First hole band in a continuum model of twisted bilayer WSe₂ at 3.7°, with a 10 meV bias

Take a moiré period of 5.1 nm and a mass of 0.43 mₑ, rounded so that a wave p = (h, j), in reciprocal vectors 60° apart, costs 179|p|² = 179(h² + hj + j²) meV. Summing over g = (1, 0), (−1, 1), (0, −1), and with illustrative couplings, one valley's holes see −30 Σ cos(g·r + 145°) + 5 in layer 1 and −30 Σ cos(g·r − 145°) − 5 in layer 2. Tunnelling out of layer 2 multiplies by −13 Σ exp(iq·r), over q = (−1/3, −1/3), (2/3, −1/3), (−1/3, 2/3). Bloch vector k has p = k + G + K in layer 1 and k + G − K in layer 2, with K = (1/3, 1/3). G is any reciprocal vector. With bands E₁(k) ≤ E₂(k) ≤ …, bound the first one's width W and the gap Δ = min E₂ − max E₁, and test whether the band is topological.

Bounds not marked as approximate are rounded outwards (lower ones down, upper ones up), scaled squared distances up and margins down. Percentages and bounds on W and Δ come from the printed numbers.

The potential is at least −86.6 and the tunnelling at most 39 in norm, so H ≥ 179|p|² − 125.6. Using that on the waves beyond a cutoff, in the Schur complement, gives a lower matrix to set against Ritz's. At Γ and ±K, combine each wave with its turns by 120°, which takes (1, 0) to (−1, 1), and by 240°, weighted by 1, ωᵐ and ω²ᵐ, with ω = exp(2πi/3). H conserves this rotation index m, and the waves with |p|² ≤ 1/3 give these small matrices:

k | m | layer: diagonal entry | size of coupling | lowest level ≤ | with more waves
Γ | 0 | 1: 179/3 + 5 − 30 cos 145° ≈ 89.24; 2: 179/3 − 5 − 30 cos 145° ≈ 79.24 | 26 | 57.8 | [55.6, 55.7]
Γ | 1 | 1: 179/3 + 5 − 30 cos 265° ≈ 67.28; 2: 179/3 − 5 − 30 cos 265° ≈ 57.28 | 13 | 48.4 | [45.7, 45.8]
Γ | 2 | 1: 179/3 + 5 − 30 cos 25° ≈ 37.48; 2: 179/3 − 5 − 30 cos 25° ≈ 27.48 | 13 | 18.6 | [16.0, 16.1]
K | 0 | 1: 179/3 + 5 − 30 cos 145° ≈ 89.24; 2: −5 | 13√3 | −10.1 | [−16.7, −16.6]
K | 1 | 1: 179/3 + 5 − 30 cos 25° ≈ 37.48 | – | 37.5 | [30.7, 30.8]
K | 2 | 1: 179/3 + 5 − 30 cos 265° ≈ 67.28 | – | 67.3 | [62.8, 62.9]
−K | 0 | 1: 5; 2: 179/3 − 5 − 30 cos 145° ≈ 79.24 | 13√3 | −1.2 | [−7.6, −7.5]
−K | 1 | 2: 179/3 − 5 − 30 cos 25° ≈ 27.48 | – | 27.5 | [20.9, 21.0]
−K | 2 | 2: 179/3 − 5 − 30 cos 265° ≈ 57.28 | – | 57.3 | [53.3, 53.4]

In the whole zone |k| ≤ 1/√3, and one lower matrix serves for all levels below 39 if the omitted waves lie higher:

waves | omitted waves at least | upper − lower for E₁ and E₂ at the corners
24 | 179(√(13/3) − 1/√3)² − 125.6 ≈ 279 | up to about 0.68
42 | 179(√(19/3) − 1/√3)² − 125.6 ≈ 548 | up to about 0.011

The rotations and a mirror with complex conjugation leave 1/6 of the zone, a triangle with corners Γ = (0, 0), K′ = (2/3, −1/3) and K = (1/3, 1/3) (K′ is equivalent to −K). Cut it into cells, and let μ ≤ E₁ be the lower matrix's least eigenvalue. For any point c, μ − 179|k − c|² is concave in k, so its least value at the corners bounds the whole cell. With rounded entries, four triangles give E₁ ≥ −20.5:

corners | μ there | c | 179 × squared distance to c | least difference
Γ, (1/3, −1/6), (1/6, 1/6) | 16.0, 3.4, −4.1 | (0.21, 0.08) | 12.1, 8.2, 1.1 | −5.2
(1/6, 1/6), (1/3, −1/6), K | −4.1, 3.4, −16.7 | (0.33, 0.2) | 6.0, 23.9, 3.3 | −20.5
(1/3, −1/6), (1/2, 0), K | 3.4, −5.8, −16.7 | (0.33, 0.2) | 23.9, 6.3, 3.3 | −20.5
(1/3, −1/6), K′, (1/2, 0) | 3.4, −7.6, −5.8 | (0.59, −0.19) | 10.9, 2.8, 4.9 | −10.7

From above, freeze each cell's lowest state at its centre. Its energy is convex in k, so the corners prove E₁ ≤ 23.2:

corners | frozen state's energy there
Γ, (1/6, −1/12), (1/6, 1/6) | 23.2, 16.0, 3.8
(1/6, −1/12), (1/3, −1/6), (1/6, 1/6) | 15.6, 10.7, 4.5
(1/6, 1/6), (1/3, −1/6), K | −3.5, 21.4, −13.7
(1/3, −1/6), K′, K | 10.0, 11.7, 9.7

E₂ is bounded from below like E₁, after adding to the lower matrix a large multiple of the projector on the centre's lowest state, which has rank one. Conversely, E₁ ≤ −16.613 at K, E₁ ≥ 16.010 at Γ and E₂ ≤ 9.367 at about (0.529, −0.057), found by the bisection below, so Δ ≤ −6.643 and W ≥ 32.623. The slack is the distance to that, as a share of it. Now bisect the worst cell repeatedly, each half keeping its parent's bound if that is better. Here the corner values and distances aren't rounded.

triangles, at most | min E₁ ≥ | max E₁ ≤ | min E₂ ≥ | W ≤ | slack | time
4 | −20.1 | 23.2 | 2.7 | 43.3 | 33% | 0.1 s
16 | −16.620 | 16.064 | 9.055 | 32.684 | 0.19% | 0.6 s
64 | −16.620 | 16.064 | 9.357 | 32.684 | 0.19% | 1.3 s

So 32.623 ≤ W ≤ 32.684 and −6.707 ≤ Δ ≤ −6.643 meV. The bands overlap in energy, so these bounds don't show that band 1 is separate, or decide its Chern number.

As the bias (half of which is added to layer 1, and half taken from the last layer) varies from its 10 meV, these are the lowest state's m and the least margin by which it lies below the next:

bias | Γ | K | −K
0 | 2, by 18 | 0, by 37 | 0, by 37
5 | 2, by 19 | 0, by 42 | 0, by 33
15 | 2, by 24 | 0, by 52 | 0, by 23
40 | 2, by 31 | 0, by 76 | 0, by 1.1
80 | 2, by 32 | 0, by 114 | 1, by 28

So bands 1 and 2 touch at −K between 40 and 80.